The hyperfine ground state of an organic radical with 12 nuclei

A spin 1/2, S₁, has H = Σ A S₁·I (model values, MHz) with 1 × ¹⁴N (I = 1, A = 50), 4 × ¹⁹F (I = 1/2, A = 24), 3 × ¹H (I = 1/2, A = 3), 2 × ²H (I = 1, A = 2) and 2 × ¹H (I = 1/2, A = −12). Bound the lowest energy E₀.

Bounds are rounded outwards (lower ones down, upper ones up), term by term in the sums for δ. Errors come from the printed bounds.

E₀ is at least the sum of the minima of H's parts, and for spins a ≤ b a dot product lies between −a(b+1) and ab. Nucleus by nucleus, E₀ ≥ −50×(1/2)×(1 + 1) − 4×24×(1/2)×(1/2 + 1) − 3×3×(1/2)×(1/2 + 1) − 2×2×(1/2)×(1 + 1) − 2×12×(1/2)×(1/2) = −138.75.

Call the groups' total spins S₂ to S₆. A star of bonds has no sign problem, so by Perron–Frobenius the ground state has each at its largest size, K = 1 for S₂, 4×1/2 = 2 for S₃, 3×1/2 = 3/2 for S₄, 2×1 = 2 for S₅ and 2×1/2 = 1 for S₆. Lieb–Mattis gives its total spin, S = |1 + 2 + 3/2 + 2 − 1 − 1/2| = 5. The collinear state gives E₀ ≤ −(1/2)×(50×1 + 24×2 + 3×3/2 + 2×2 + 12×1) = −59.25, and group by group E₀ ≥ −50×(1/2)×(1 + 1) − 24×(1/2)×(2 + 1) − 3×(1/2)×(3/2 + 1) − 2×(1/2)×(2 + 1) − 12×(1/2)×1 = −98.75.

Slice the couplings into nested layers, each with one coupling to a sum of spins S(…):
  26 S₁·S₂ ≥ −26×(1/2)×(1 + 1) = −26
  21 S₁·S(2,3) ≥ −21×(1/2)×(3 + 1) = −42
  S₁·S(2,3,4) ≥ −1×(1/2)×(9/2 + 1) = −2.75
  2 S₁·S(2,3,4,5) ≥ −2×(1/2)×(13/2 + 1) = −7.5
  −12 S₁·S₆ ≥ −12×(1/2)×1 = −6
So E₀ ≥ −84.25.

The negative couplings give at least −6, and the positive ones can be treated better. For spin 1/2 and A > 0 the ground state has every group up and the central spin down, mixed with single flip-flops. Its energy is −ΣAK/2 − δ, where the secular equation reads δ = Σ A²K/(2ΣAK + 2δ − A). Here 2ΣAK = 213 and A²K = 50²×1 = 2500, 24²×2 = 1152, 3²×3/2 = 13.5, 2²×2 = 8. The right side falls with δ, so upper and lower bounds alternate, starting from half the largest A:
  δ ≤ 25 gives δ ≥ 2500/213 + 1152/239 + 13.5/260 + 8/261 ≥ 11.73 + 4.82 + 0.05 + 0.03 = 16.63
  δ ≥ 16.63 gives δ ≤ 2500/196.26 + 1152/222.26 + 13.5/243.26 + 8/244.26 ≤ 12.74 + 5.19 + 0.06 + 0.04 = 18.03
  δ ≤ 18.03 gives δ ≥ 2500/199.06 + 1152/225.06 + 13.5/246.06 + 8/247.06 ≥ 12.559 + 5.118 + 0.054 + 0.032 = 17.763
  δ ≥ 17.763 gives δ ≤ 2500/198.526 + 1152/224.526 + 13.5/245.526 + 8/246.526 ≤ 12.593 + 5.131 + 0.055 + 0.033 = 17.812
So E₀ ≥ −6 − (213/4 + 17.812) = −77.062.

From above, couple spins of sizes a and b to c (a ⊗ b → c), step by step. In a coupled state Sᵢ acts as gᵢS(X) (projection theorem), with g = 1 at first. Joining X to Y adds the energy G times the product S(X)·S(Y), where G = Σ A gᵢgⱼ over the bonds between them:
  Align S(1,6) to 3/2: g = 1/3 for spin 1/2 and 2/3 for spin 1, inner bonds −12×0.5 = −6.
  Align S(2,3) to 3: g = 1/3 for spin 1 and 2/3 for spin 2.
  Align S(4,5) to 7/2: g = 3/7 for spin 3/2 and 4/7 for spin 2.
  S(1,6) with S(2,3), 3/2 ⊗ 3 → 3/2: product (3.75 − 3.75 − 12)/2 = −6, G = 50×(1/3)×(1/3) + 24×(1/3)×(2/3) = 98/9, energy −196/3; g scales by (3.75 − 6)/3.75 = −3/5 and 8/5.
  S(1,2,3,6) with S(4,5), 3/2 ⊗ 7/2 → 5: product (30 − 3.75 − 15.75)/2 = 5.25, G = 3×(−1/5)×(3/7) + 2×(−1/5)×(4/7) = −17/35, energy −2.55.
So E₀ ≤ −6 − 196/3 − 2.55 = −4433/60, with S = 5.

Diagonalizing 48 states certifies −76.556 ≤ E₀ ≤ −76.555 MHz. Measured from the upper end, and relative to the 17.305 that it gains below the collinear state, the errors are 359% for nuclei, 128% for groups, 44% for layers, 2.9% for δ and 15% for the coupled state. At total Sᶻ = 5, ⟨Sᶻ⟩ ≈ −0.330 for S₁, 0.807 for S₂, 1.801 for S₃, 1.488 for S₄, 1.992 for S₅ and −0.757 for S₆, which add up to it apart from rounding.